Young-diagram inequalities for the SU(3) ladder with columnar dimerization

For each n ∈ ℤ, the sites aₙ, bₙ, cₙ and dₙ have three states (colours), P swaps two sites, and

H = Σₙ [4 [P(aₙ, cₙ) + P(bₙ, dₙ)] + 6 [P(cₙ, aₙ₊₁) + P(dₙ, bₙ₊₁)] + P(aₙ, bₙ) + P(cₙ, dₙ)].

Bound the ground-state energy per cell, e, in exact rationals.

Bounds and percentage ranges are rounded outwards (lower ends down, upper ends up), but values after ≈ are rounded to the nearest. The gap and percentages come from the printed bounds.

Averaged over n, let x = ⟨P(aₙ, cₙ) + P(bₙ, dₙ)⟩/2, y = ⟨P(cₙ, aₙ₊₁) + P(dₙ, bₙ₊₁)⟩/2 and z = ⟨P(aₙ, bₙ) + P(cₙ, dₙ)⟩/2, so that e = 8x + 12y + 2z. A block here is two groups of sites, with one coupling inside each and one between them. The sum P(A) of all swaps in a group equals Σ(column − row) over the boxes of its Young diagram, which has at most three rows and is written by row lengths. The swaps across are P(A; B) = P(A ∪ B) − P(A) − P(B), and α⊗β → γ gives the diagrams of A, B and A ∪ B. A block's lowest level, averaged over its images under the lattice's symmetries, is a linear inequality on the means, and a linear program combines these.

Single bonds give x ≥ −1, y ≥ −1 and z ≥ −1, so e ≥ −8 − 12 − 2 = −22. Such blocks of three gain nothing in x, y and z alone.

Blocks of four sites:
- P(a₁, d₁; b₁, c₁) is least for [11]⊗[2] → [211], at −2 + 1 − 1 = −2, tied with [2]⊗[11] → [211] and [2]⊗[2] → [22], so x + z ≥ −1 (the last optimum had −2).
Then e = 6x + 2(x + z) + 12y ≥ −6 − 2 − 12 = −20. An optimal point is x = −1, y = −1, z = 0. Such blocks of five or six gain nothing in x, y and z alone.

Bring in the uncoupled p = ⟨P(aₙ, aₙ₊₁) + P(bₙ, bₙ₊₁) + P(cₙ, cₙ₊₁) + P(dₙ, dₙ₊₁)⟩/4, which must cancel in the end:
- 2P(a₁, a₂; c₁) − P(a₁, a₂) is least for [11]⊗[1] → [111], at 2(−3 + 1) − (−1) = −3, tied with [2]⊗[1] → [21], so 2x + 2y − p ≥ −3.
- P(c₁, b₂; d₁, a₂) is least for [11]⊗[2] → [211], at −2 + 1 − 1 = −2, tied with [2]⊗[11] → [211] and [2]⊗[2] → [22], so y + z ≥ −1.
- P(c₁, a₃; a₂, c₂) is least for [11]⊗[2] → [211], at −2 + 1 − 1 = −2, tied with [2]⊗[11] → [211] and [2]⊗[2] → [22], so y + p ≥ −1.
Then e = (18/5)(2x + 2y − p) + (4/5)(x + z) + (6/5)(y + z) + (18/5)(y + p) ≥ −54/5 − 4/5 − 6/5 − 18/5 = −82/5 = −16.4. An optimal point is x = −4/5, y = −4/5, z = −1/5, p = −1/5.

All two-group blocks of up to six among seven consecutive sites (ordered a₁, b₁, c₁, d₁, a₂, …), with 11 unknowns, give e ≥ −180/11 ≈ −16.3636 from 9 inequalities, a separate certificate that is not printed. The uncoupled p was picked with hindsight, by trying subsets of the means in this program's certificate.

From above, take products of antisymmetrized blocks. A swap is −1 inside one, and between blocks its mean is the chance of equal colours. Periods of 1, 2 and 3 cells were searched.
- Single sites, repeated every cell: give colour 1 to a₁, d₁ and colour 2 to b₁, c₁. Then x = 0, y = 0 and z = 0, so e ≤ 0.
- Pairs, repeated every two cells: antisymmetrize c₁a₂ in colours {1, 2}, d₁b₂ in colours {1, 3}, c₂a₃ in colours {1, 3} and d₂b₃ in colours {1, 2}. Then x = 1/4, y = −1 and z = 1/4, so e ≤ −19/2 = −9.5.
- Up to three sites, repeated every three cells: antisymmetrize a₁c₁a₂ in a singlet, b₁d₁b₂ in a singlet, c₂a₃c₃ in a singlet and d₂b₃d₃ in a singlet. Then x = (−4×1 + 2×1/3)/6 = −5/9, y = (−4×1 + 2×1/3)/6 = −5/9 and z = 1/3, so e ≤ −94/9 ≈ −10.4444.

Numerically, weighted clusters of 9 sites certify e ≥ −15.229 (0.4 s for the best cluster tried), and a matrix-product state of bond dimension 32 certifies e ≤ −13.511 (6 s). The gap between the rational bounds −180/11 (from all two-group blocks) and −94/9 is 5.92, about 28% of the best upper bound's depth below the infinite-temperature energy of 22/3. By the numerical bounds, the rational lower bound's own error is 19 to 49% of that gap.

The matrix-product state has x = −0.531, y = −0.805, z = 0.199 and p = 0.073 (uncertified).

With coupling J on the z bonds, e = 8x + 12y + 2Jz. Leaving out the uncoupled pairs, the inequalities above give:

J | optimal x, y, z | e ≥
0 to 10 | −1, −1, 0 | −20
10 to 24 | 0, 0, −1 | −2J